Conditions for an energy difference from 2-RDM bounds: two C–N π bonds and one C–S σ bond of the molecule N#CSO with its C–S bond stretched to 1.95 Å

The molecule CHNOS (SMILES N#CSO), with its C–S bond stretched from 1.69 to 1.95 Å. Bond lengths in Å: N–C 1.15. We keep 6 electrons in 6 atom-centred combinations of RHF/6-31G orbitals, and freeze the other 32. They are 1 = sp(C→S), 2 = sp(S→C), 3 = p(N), 4 = p(C), 5 = p′(N), 6 = p′(C).

H = Σ h_pq E_pq + ½ Σ (pq|rs)(E_pq E_rs − δ_qr E_ps), where E_pq = a_p†a_q + b_p†b_q, and a and b annihilate up and down electrons. Our bounds are for this finite model, defined by these rounded integrals, with h_pq = h_qp, (pq|rs) = (qp|rs) = (rs|pq) and all others zero. Repulsion integrals under 2 were replaced by their mean field. All energies are in millihartree.
h11 = −2821, h22 = −1811, h33 = −2401, h44 = −2581, h55 = −2401, h66 = −2585, h12 = −313, h13 = −3, h14 = −1, h15 = 1, h16 = 2, h23 = 2, h24 = −3, h26 = 1, h34 = −166, h35 = −3, h36 = −1, h45 = −1, h46 = 6, h56 = −162
(11|11) = 759, (11|22) = 378, (11|33) = 315, (11|44) = 602, (11|55) = 315, (11|66) = 603, (22|22) = 547, (22|33) = 187, (22|44) = 297, (22|55) = 186, (22|66) = 297, (33|33) = 750, (33|44) = 372, (33|55) = 674, (33|66) = 362, (44|44) = 635, (44|55) = 363, (44|66) = 568, (55|55) = 752, (55|66) = 372, (66|66) = 635
(12|12) = 11, (13|13) = 2, (14|14) = 82, (15|15) = 2, (16|16) = 83, (24|24) = 2, (26|26) = 2, (34|34) = 6, (35|35) = 39, (46|46) = 33, (56|56) = 6
(11|12) = 18, (11|34) = −17, (11|56) = −18, (22|12) = 11, (22|24) = 2, (22|26) = −2, (22|34) = −7, (22|56) = −6, (33|12) = 2, (33|34) = −13, (33|36) = 2, (33|56) = −13, (44|12) = 7, (44|14) = −2, (44|34) = −7, (44|56) = −8, (55|12) = 2, (55|34) = −12, (55|45) = 2, (55|56) = −14, (66|12) = 8, (66|34) = −7, (66|56) = −8
(13|14) = −9, (14|24) = 4, (15|16) = −9, (16|26) = 5, (34|56) = 4, (35|46) = 5

Let Δ be the energy of the lowest triplet with 6 electrons less that of the lowest singlet with 6, which is a spin gap within these orbitals. The difference of two lower bounds only estimates Δ. A rigorous window takes each lower bound against the other state's upper bound, so its width is the sum of the two gaps. Which conditions narrow it? The variational 2-RDM (two-electron reduced density matrix) lower bound, or bootstrap, is a semidefinite program. Its unknowns are the one- and two-body moments (expectation values), and it minimizes ⟨H⟩ under conditions that the true state meets. The moments that it finds, the minimizer, need not be those of any state. They can be taken real, and averaged over spin rotations. For an open shell, averaging over rotations makes the program smaller but the bound weaker. We start with the sum rules ⟨N⟩ = 6, ⟨E_pq N⟩ = 6⟨E_pq⟩ and ⟨S²⟩ = 0 for the singlet, or ⟨N⟩ = 6, ⟨E_pq N⟩ = 6⟨E_pq⟩ and ⟨S²⟩ = 2 for the triplet, and with ⟨O†O⟩ ≥ 0 for every O that removes two electrons (the P condition), adds two (Q) or moves one (G). At each step we try further conditions, going on to larger ones, up to a limit, if none gains much. We shortlist them by their results, and from that list keep for both states the cheapest that narrows the window at least three quarters as much as the best. Where a cost differs between the states we give the larger.

For orbital 1, say, α1 = a1†a1, β1 = b1†b1, α1′ = 1 − α1, and S1 is its spin. Numbers are computed in floating point unless they are called proved. Proved bounds are rounded outwards. Unproved energies and gains can be off by 1 in their last digit, as we round them so that they add up. Working uses the printed numbers, an expectation value given without working uses the unrounded moments, and a 0 may be a small number rounded.

The upper bounds come from trial states. Their main configurations are given as the number of electrons in each orbital, with their weights rounded down.
With 6 electrons, the lowest singlet eigenvector is at −9885.525, with 111111 25.1%, 201111 11.3%, 112011 7.1%, 111120 6.9%, 111102 5.5%, 110211 5.4%.
With 6 electrons, the lowest triplet eigenvector is at −9614.093, with 111111 42.4%, 201111 17.0%, 021111 8.6%, 112011 5.5%, 111120 5.1%, 110211 4.4%.
They put Δ at 271.432.

Step 1. P, Q and G leave gaps of 8.739 and 145.212. So the difference of the two lower bounds has an error of −136.473, and the window on Δ has width 153.951.

We look at the singlet. We show a few of the moments, rounded, in units of 10⁻⁴. We mostly pick ones that differ a lot from the trial state's, or that a test below depends on.
moment | meaning | trial state | minimizer
S1·S2 | spin correlation of sp(C→S) and sp(S→C) | −4410 | −4565
S1·S4 | spin correlation of sp(C→S) and p(C) | 268 | 346
S1·S5 | spin correlation of sp(C→S) and p′(N) | −298 | −357
S1·S6 | spin correlation of sp(C→S) and p′(C) | 271 | 352
S2·S5 | spin correlation of sp(S→C) and p′(N) | 271 | 347
E31E41 | electrons from sp(C→S) to p(N) and from sp(C→S) to p(C) | 72 | 299
E51E61 | electrons from sp(C→S) to p′(N) and from sp(C→S) to p′(C) | 74 | 315
Against the trial state, the minimizer changes the terms of H that move no electrons by −17.04. Among the others, it saves most on moving two electrons from sp(C→S) to p′(N) and p′(C) (−0.43), then two electrons from sp(C→S) to p(N) and p(C) (−0.41), then two electrons from p(N) and p′(N) to p(C) and p′(C) (−0.33).

To find the numbered tests, we scan thousands of simple inequalities at the minimizer, and pick a few that it breaks, favouring short ones with a large estimated gain.

Erdahl's T2 condition is ⟨O†O + OO†⟩ ≥ 0 for any sum O of products of a creator followed by two annihilators. The three-body terms cancel.
(1) This tests the spins and occupations of sp(C→S), sp(S→C) and p′(N) with the T2 operators u = b1†a1a2, v = b3†a2a3 and w = b5†a2a5, writing (u,v) for ⟨u†v + vu†⟩.
(u,u) = ⟨α1β1′α2 + α1′β1α2′⟩ = ⟨β1 − α1β1 + α1α2 − β1α2⟩ = 5780 − 2730 + 6 − 3050 = 6
(v,v) = ⟨α2α3β3′ + α2′α3′β3⟩ = ⟨β3 + α2α3 − α2β3 − α3β3⟩ = 5241 + 2277 − 2050 − 2056 = 3412
(w,w) = ⟨α2α5β5′ + α2′α5′β5⟩ = ⟨β5 + α2α5 − α2β5 − α5β5⟩ = 5190 + 2259 − 2028 − 1995 = 3426
(u,v) = ⟨a1†b3†b1a3⟩ = 233
(u,w) = ⟨a1†b5†b1a5⟩ = 238
(v,w) = ⟨−a3†b5†b3a5⟩ = 217
For O = 15u − v − w, (O,O) = 225(6) + 3412 + 3426 − 30(233) − 30(238) + 2(217) = −5508, which is impossible. The trial state gives 3315. Mixing in 5508/8823 ≈ 62% of the trial state would repair it, so alone it can close at most that much of the gap.

We look at the triplet. The unit is now 10⁻³.
moment | meaning | trial state | minimizer
S1·S6 | spin correlation of sp(C→S) and p′(C) | 72 | 90
S2·S6 | spin correlation of sp(S→C) and p′(C) | −84 | 13
S3·S4 | spin correlation of p(N) and p(C) | −153 | −398
S5·S6 | spin correlation of p′(N) and p′(C) | −131 | −400
E65 | an electron from p′(N) to p′(C) | 458 | 773
Against the trial state, the minimizer changes the terms of H that move no electrons by +18.78. Among the others, it saves most on moving an electron from p′(N) to p′(C) (−135.75), then an electron from p(N) to p(C) (−123.43).

(2) This tests the spins and occupations of sp(C→S), sp(S→C) and p′(C) with the T2 operators u = a6†a1a2, v = b6†b1a2 and w = b6†a1b2.
(u,u) = ⟨α1α2α6′ + α1′α2′α6⟩ = ⟨α6 + α1α2 − α1α6 − α2α6⟩ = 484 + 49 − 300 − 220 = 13
(v,v) = ⟨β1α2β6′ + β1′α2′β6⟩ = ⟨β6 + β1α2 − β1β6 − α2β6⟩ = 484 + 321 − 300 − 211 = 294
(w,w) = ⟨α1β2β6′ + α1′β2′β6⟩ = ⟨β6 + α1β2 − α1β6 − β2β6⟩ = 484 + 321 − 240 − 220 = 345
(u,v) = ⟨a1†b6†b1a6⟩ = −60
(u,w) = ⟨a2†b6†b2a6⟩ = −9
(v,w) = ⟨−a1†b2†b1a2⟩ = −272
For O = 5u + 3v + 2w, (O,O) = 25(13) + 9(294) + 4(345) + 30(−60) + 20(−9) + 12(−272) = −893, which is impossible. The trial state gives 309.

T1 is like T2, but for products of three annihilators. T2′ extends T2 by letting each of its two squares add its own single annihilators, on any of the same orbitals, to O. Braces limit O to some orbitals. Three sets in braces give the orbitals for each of O's three factors. Doublet or quartet limits O to that spin. We can ask that a few orbitals have a positive reduced density matrix, with only the electron numbers and spins that the other orbitals can complete. Its higher moments are new unknowns, shared with any other condition on those orbitals.
A condition's cost is its number of Lagrange multipliers: one for an equation or inequality, and r(r + 1)/2 for each spin block with r rows, which makes 2034 for P, Q and G. Its gain is the rise in the bound when we add it and solve again.
To search for good orbitals for a type of condition, we estimate the gains of many choices for one state, solve with up to three of the most promising, and list the best for that state. Other candidates may just take the orbitals of a numbered test. In all we solve with 37 conditions, and list 13. From a long list like this one we also drop some at random, but never the best of all for that state.
condition | cost | singlet's gain | triplet's gain | error | width
(1) alone | 1 | 0.800 | 0.000 | −137.273 | 153.151
(1) with any coefficients | 6 | 0.826 | 0.000 | −137.299 | 153.125
(2) with any coefficients | 6 | 0.077 | 3.692 | −132.858 | 150.182
T2 on {4,5,6}†{1}{2} | 27 | 0.332 | 5.391 | −131.414 | 148.228
T1 on {1,2,6} | 37 | 0.400 | 4.282 | −132.591 | 149.269
quartet T1 on {2,3,4,5,6} | 55 | 0.062 | 0.000 | −136.535 | 153.889
(2) for every choice of orbitals | 120 | 0.005 | 8.518 | −127.960 | 145.428
density matrix of {1,2,3,6} | 860 | 3.699 | 16.133 | −124.039 | 134.119
T1 on {1,2,3,4,6} | 875 | 2.653 | 12.031 | −127.095 | 139.267
T2 on {1,2,3,4}†{3,4}{1,2,3} | 1200 | 1.536 | 8.289 | −129.720 | 144.126
quartet T2 on {1,2,3,4,5} | 1275 | 2.391 | 0.000 | −138.864 | 151.560
all of T1 | 2695 | 5.600 | 20.148 | −121.925 | 128.203
T2′ on {1,2,5,6}†{1,2,5}{1,3,4,6} | 6450 | 3.127 | 15.786 | −123.814 | 135.038
We keep the density matrix of {1,2,3,6}, and the gaps become 5.040 and 129.079.

Step 2. The triplet has the larger gap.
moment | meaning | trial state | minimizer
S1·S3 | spin correlation of sp(C→S) and p(N) | −38 | 9
S3·S4 | spin correlation of p(N) and p(C) | −153 | −443
S5·S6 | spin correlation of p′(N) and p′(C) | −131 | −441
E43 | an electron from p(N) to p(C) | 487 | 775
E65 | an electron from p′(N) to p′(C) | 458 | 772

The negative eigenvalues of the whole T1 matrix, over spin orbitals, add up to −683 in those units, with most weight on products of the orbitals 134 (9%), 156 (9%), 345 (7%) and 346 (7%). Those of T2 add up to −2927, led by 1†56 (2%), 4†13 (2%), 1†34 (2%) and 4†36 (2%).

(3) This tests the spins and occupations of sp(C→S), p(N) and p(C) with the T2 operators u = a1†a3a4, v = b1†a3b4 and w = b1†b3a4.
(u,u) = ⟨α1′α3α4 + α1α3′α4′⟩ = ⟨α1 − α1α3 − α1α4 + α3α4⟩ = 563 − 298 − 297 + 42 = 10
(v,v) = ⟨β1′α3β4 + β1α3′β4′⟩ = ⟨β1 − β1α3 − β1β4 + α3β4⟩ = 563 − 292 − 297 + 337 = 311
(w,w) = ⟨β1′β3α4 + β1β3′α4′⟩ = ⟨β1 − β1β3 − β1α4 + β3α4⟩ = 563 − 298 − 236 + 337 = 366
(u,v) = ⟨a1†b4†b1a4⟩ = −61
(u,w) = ⟨a1†b3†b1a3⟩ = −6
(v,w) = ⟨−a3†b4†b3a4⟩ = −295
For O = 5u + 3v + 2w, (O,O) = 25(10) + 9(311) + 4(366) + 30(−61) + 20(−6) + 12(−295) = −977, which is impossible. The trial state gives 4759. So alone it can close at most 977/5736 ≈ 17% of the gap.

We solve with 7 conditions, and list 6.
condition | cost | singlet's gain | triplet's gain | error | width
(3) alone | 1 | 0.000 | 2.293 | −121.746 | 131.826
T2 on {1}†{3}{4} | 4 | 0.000 | 2.357 | −121.682 | 131.762
density matrix of {3,4,5,6} | 860 | 1.978 | 12.059 | −113.958 | 120.082
all of T1 | 2695 | 2.067 | 15.655 | −110.451 | 116.397
quartet T2 | 4095 | 2.055 | 0.000 | −126.094 | 132.064
T2 on {1,3,4,5,6}†{1,4,5,6}{3,4,5,6} | 7945 | 1.586 | 11.496 | −114.129 | 121.037
We keep the density matrix of {3,4,5,6}, and the gaps become 3.062 and 117.020.

Step 3. The triplet has the larger gap.
moment | meaning | trial state | minimizer
S1·S5 | spin correlation of sp(C→S) and p′(N) | −37 | 33
S4·S5 | spin correlation of p(C) and p′(N) | −168 | 1
S5·S6 | spin correlation of p′(N) and p′(C) | −131 | −390
E43 | an electron from p(N) to p(C) | 487 | 771
E65 | an electron from p′(N) to p′(C) | 458 | 770

(4) This tests the spins and occupations of sp(C→S), p′(N) and p′(C) with the T2 operators u = a1†a5a6, v = b1†a5b6 and w = b1†b5a6.
(u,u) = ⟨α1′α5α6 + α1α5′α6′⟩ = ⟨α1 − α1α5 − α1α6 + α5α6⟩ = 560 − 306 − 290 + 53 = 17
(v,v) = ⟨β1′α5β6 + β1α5′β6′⟩ = ⟨β1 − β1α5 − β1β6 + α5β6⟩ = 560 − 284 − 290 + 313 = 299
(w,w) = ⟨β1′β5α6 + β1β5′α6′⟩ = ⟨β1 − β1β5 − β1α6 + β5α6⟩ = 560 − 306 − 240 + 313 = 327
(u,v) = ⟨a1†b6†b1a6⟩ = −50
(u,w) = ⟨a1†b5†b1a5⟩ = −22
(v,w) = ⟨−a5†b6†b5a6⟩ = −260
For O = 2u + v + w, (O,O) = 4(17) + 299 + 327 + 4(−50) + 4(−22) + 2(−260) = −114, which is impossible. The trial state gives 868. So alone it can close at most 114/982 ≈ 12% of the gap.

We solve with 6 conditions, and list 5.
condition | cost | singlet's gain | triplet's gain | error | width
(4) alone | 1 | 0.000 | 1.230 | −112.728 | 118.852
quartet T1 | 210 | 0.015 | 0.000 | −113.973 | 120.067
density matrix of {1,2,3,4} | 860 | 0.926 | 17.153 | −97.731 | 102.003
all of T1 | 2695 | 0.912 | 7.298 | −107.572 | 111.872
quartet T2 | 4095 | 0.770 | 0.000 | −114.728 | 119.312
We keep the density matrix of {1,2,3,4}, and the gaps become 2.136 and 99.867.

Step 4. The triplet has the larger gap.
moment | meaning | trial state | minimizer
S1·S5 | spin correlation of sp(C→S) and p′(N) | −37 | 37
S2·S5 | spin correlation of sp(S→C) and p′(N) | 42 | 75
S4·S5 | spin correlation of p(C) and p′(N) | −168 | 0
S5·S6 | spin correlation of p′(N) and p′(C) | −131 | −382
E65 | an electron from p′(N) to p′(C) | 458 | 756

(5) This tests the spins and occupations of sp(C→S), sp(S→C) and p′(N) with the T2 operators u = a5†a1a2, v = b5†a1b2 and w = b5†b1a2.
(u,u) = ⟨α1α2α5′ + α1′α2′α5⟩ = ⟨α5 + α1α2 − α1α5 − α2α5⟩ = 518 + 69 − 309 − 246 = 32
(v,v) = ⟨α1β2β5′ + α1′β2′β5⟩ = ⟨β5 + α1β2 − α1β5 − β2β5⟩ = 518 + 275 − 284 − 246 = 263
(w,w) = ⟨β1α2β5′ + β1′α2′β5⟩ = ⟨β5 + β1α2 − β1β5 − α2β5⟩ = 518 + 275 − 309 − 197 = 287
(u,v) = ⟨a2†b5†b2a5⟩ = −50
(u,w) = ⟨a1†b5†b1a5⟩ = −25
(v,w) = ⟨−a1†b2†b1a2⟩ = −207
For O = 11u + 6v + 5w, (O,O) = 121(32) + 36(263) + 25(287) + 132(−50) + 110(−25) + 60(−207) = −1255, which is impossible. The trial state gives 1097. So alone it can close at most 1255/2352 ≈ 53% of the gap.

We solve with 7 conditions, and list 6.
condition | cost | singlet's gain | triplet's gain | error | width
(5) alone | 1 | 0.000 | 1.022 | −96.709 | 100.981
T2 on {5}†{1}{2} | 4 | 0.000 | 1.047 | −96.684 | 100.956
quartet T1 | 210 | 0.004 | 0.000 | −97.735 | 101.999
density matrix of {1,3,5,6} | 860 | 1.131 | 11.685 | −87.177 | 89.187
T2 on {1,2,5,6} | 2380 | 0.087 | 3.317 | −94.501 | 98.599
all of T1 | 2695 | 0.169 | 3.076 | −94.824 | 98.758
We keep the density matrix of {1,3,5,6}, and the gaps become 1.005 and 88.182.

In one more step we find no promising test that differs much from the earlier ones. We solve with 7 conditions, but the one that we would keep narrows the window by only 10%. We stop without it.

For comparison, P, Q and G would leave 3.139 and 125.064 with all of T1 at a cost of 2695, or 0.940 and 123.432 with all of T2′ at a cost of 30201.

For the member of the multiplet with Sz = S, which S₊ annihilates, instead of the average over rotations, P, Q and G alone would cost 5772 and leave an energy gap of 9.050 for the triplet.

For the conditions that we kept, the Lagrange multipliers write H as a constant plus terms with nonnegative expectation values (a sum-of-squares certificate, too long to print). Rounding them and the trial states, checking in exact arithmetic and rounding the result outwards proves −9886.531 ≤ E(singlet) ≤ −9885.525 and −9702.276 ≤ E(triplet) ≤ −9614.092.
So 183.249 ≤ Δ ≤ 272.439.